Three lower bounds compared for a sextic potential in three dimensions

(a) A particle in three dimensions has H = −∇² + V with V = r⁶ + r⁴/4 + 9r² (ħ²/2m = 1). E₀ is its lowest energy. Bound E₀ by a solvable potential, by a factorization and by Temple's inequality.
(b) As in (a), with V = r⁶ + r⁴/2 + 9r².

Bounds are rounded outwards (lower ones down, upper ones up), and energy variances are rounded up. Gaps, percentages and ratios of misses come from the rounded numbers as printed.

(a) The ground state has no node, so work among radial states. Here ∇²ψ = ψ″ + 2ψ′/r, with weight r².

The harmonic potential V₀ = 256r²/25 has levels eₙ = (16/5)(4n + 3). Since
  V − V₀ + 9/20 = r⁶ + r⁴/4 − 31r²/25 + 9/20 = r²(r² − 1/2)² + (5/4)(r² − 3/5)² + r²/100 ≥ 0
min–max gives E₀ ≥ 48/5 − 9/20 = 183/20.

For real W(r), integrating ‖ψ′ + Wψ‖² by parts gives H = A†A + U, with A = d/dr + W and U = V + div W − W², where div W = W′ + 2W/r (it is enough to treat ψ that vanish near r = 0). As A†A ≥ 0, E₀ ≥ inf U, and a number lies under U if the difference can be written with no negative term. With W = br³ + ar, U = (1 − b²)r⁶ + (1/4 − 2ab)r⁴ + (−a² + 5b + 9)r² + 3a, and inf U is largest near a = 3.13 and b = 0.263. For W = r³/4 + 25r/8,
  div W = 5r²/4 + 75/8 and W² = r⁶/16 + 25r⁴/16 + 625r²/64
  U = 15r⁶/16 − 21r⁴/16 + 31r²/64 + 75/8
  U − 75/8 = 15r⁶/16 − 21r⁴/16 + 31r²/64 = (15/16)r²(r² − 7/10)² + r²/40 ≥ 0
so E₀ ≥ 75/8 = 9.375.

Let E₁ be the next level in this sector. The harmonic potential V₀ = 49r²/4 has levels eₙ = (7/2)(4n + 3). Since
  V − V₀ + 17/8 = r⁶ + r⁴/4 − 13r²/4 + 17/8 = (r² − 1)²(r² + 17/8) + r⁴/8 ≥ 0
min–max gives E₁ ≥ 49/2 − 17/8 = 179/8. If E₁ ≥ ρ, then (H − E₀)(H − ρ) ≥ 0, so a state of mean energy η < ρ and variance σ² gives Temple's bounds η − σ²/(ρ − η) ≤ E₀ ≤ η.

For ψ = φ = e^(−7r²/4), (H − 21/2)ψ = (r⁶ + r⁴/4 − 13r²/4)φ. Averaging over the normalized φ², ⟨rⁿ⁺²⟩/⟨rⁿ⟩ = (n + 3)/7, so ⟨r²⟩ = 3/7, ⟨r⁴⟩ = 15/49, ⟨r⁶⟩ = 15/49, ⟨r⁸⟩ = 135/343, ⟨r¹⁰⟩ = 1485/2401 and ⟨r¹²⟩ = 19305/16807. Then
  (ψ, (H − 21/2)ψ) = ⟨r⁶ + r⁴/4 − 13r²/4⟩ = 15/49 + 15/196 − 39/28 = −99/98
  ‖(H − 21/2)ψ‖² = ⟨r¹² + r¹⁰/2 − 103r⁸/16 − 13r⁶/8 + 169r⁴/16⟩ = 19305/16807 + 1485/4802 − 13905/5488 − 195/392 + 2535/784 = 223215/134456
so η = 21/2 − 99/98 = 465/49 and σ² = 223215/134456 − (99/98)² < 0.64. Thus E₀ ≥ 465/49 − 0.64/(179/8 − 465/49) > 9.440.

So 9.440 ≤ E₀ ≤ 9.490, a gap of 0.53% of the zero-point energy. Numerically (uncertified) E₀ ≈ 9.4677. On the same scale the lower bounds 9.150, 9.375 and 9.440 miss it by 3.4%, 0.98% and 0.29%, and the upper by 0.24%. Here Temple's inequality comes 0.0927/0.0277 ≈ 3.3 times closer than the factorization.

(b) The harmonic potential V₀ = 169r²/16 has levels eₙ = (13/4)(4n + 3). Since
  V − V₀ + 11/20 = r⁶ + r⁴/2 − 25r²/16 + 11/20 = r²(r² − 1/2)² + (3/2)(r² − 29/48)² + 19/7680 ≥ 0
min–max gives E₀ ≥ 39/4 − 11/20 = 46/5.

With W = br³ + ar, U = (1 − b²)r⁶ + (1/2 − 2ab)r⁴ + (−a² + 5b + 9)r² + 3a, and inf U is largest near a = 3.16 and b = 0.294. For W = 7r³/25 + 79r/25,
  div W = 7r²/5 + 237/25 and W² = 49r⁶/625 + 1106r⁴/625 + 6241r²/625
  U = 576r⁶/625 − 1587r⁴/1250 + 259r²/625 + 237/25
  U − 189/20 = (576/625)r²(r² − 3/4)² + (141/1250)(r² − 65/141)² + 17/2820 ≥ 0
so E₀ ≥ 189/20 = 9.45.

The harmonic potential V₀ = 16r² has levels eₙ = 4(4n + 3). Since
  V − V₀ + 49/8 = r⁶ + r⁴/2 − 7r² + 49/8 = r²(r² − 3/2)² + (7/2)(r² − 37/28)² + 3/224 ≥ 0
min–max gives E₁ ≥ 28 − 49/8 = 175/8.

For ψ = φ = e^(−7r²/4), (H − 21/2)ψ = (r⁶ + r⁴/2 − 13r²/4)φ. Averaging over the normalized φ², ⟨rⁿ⁺²⟩/⟨rⁿ⟩ = (n + 3)/7, so ⟨r²⟩ = 3/7, ⟨r⁴⟩ = 15/49, ⟨r⁶⟩ = 15/49, ⟨r⁸⟩ = 135/343, ⟨r¹⁰⟩ = 1485/2401 and ⟨r¹²⟩ = 19305/16807. Then
  (ψ, (H − 21/2)ψ) = ⟨r⁶ + r⁴/2 − 13r²/4⟩ = 15/49 + 15/98 − 39/28 = −183/196
  ‖(H − 21/2)ψ‖² = ⟨r¹² + r¹⁰ − 25r⁸/4 − 13r⁶/4 + 169r⁴/16⟩ = 19305/16807 + 1485/2401 − 3375/1372 − 195/196 + 2535/784 = 415665/268912
so η = 21/2 − 183/196 = 1875/196 and σ² = 415665/268912 − (183/196)² < 0.674. Thus E₀ ≥ 1875/196 − 0.674/(175/8 − 1875/196) > 9.511.

So 9.511 ≤ E₀ ≤ 9.567, a gap of 0.59% of the zero-point energy. Numerically (uncertified) E₀ ≈ 9.5463. On the same scale the lower bounds 9.200, 9.450 and 9.511 miss it by 3.6%, 1.0% and 0.37%, and the upper by 0.22%. Here Temple's inequality comes 0.0963/0.0353 ≈ 2.7 times closer than the factorization.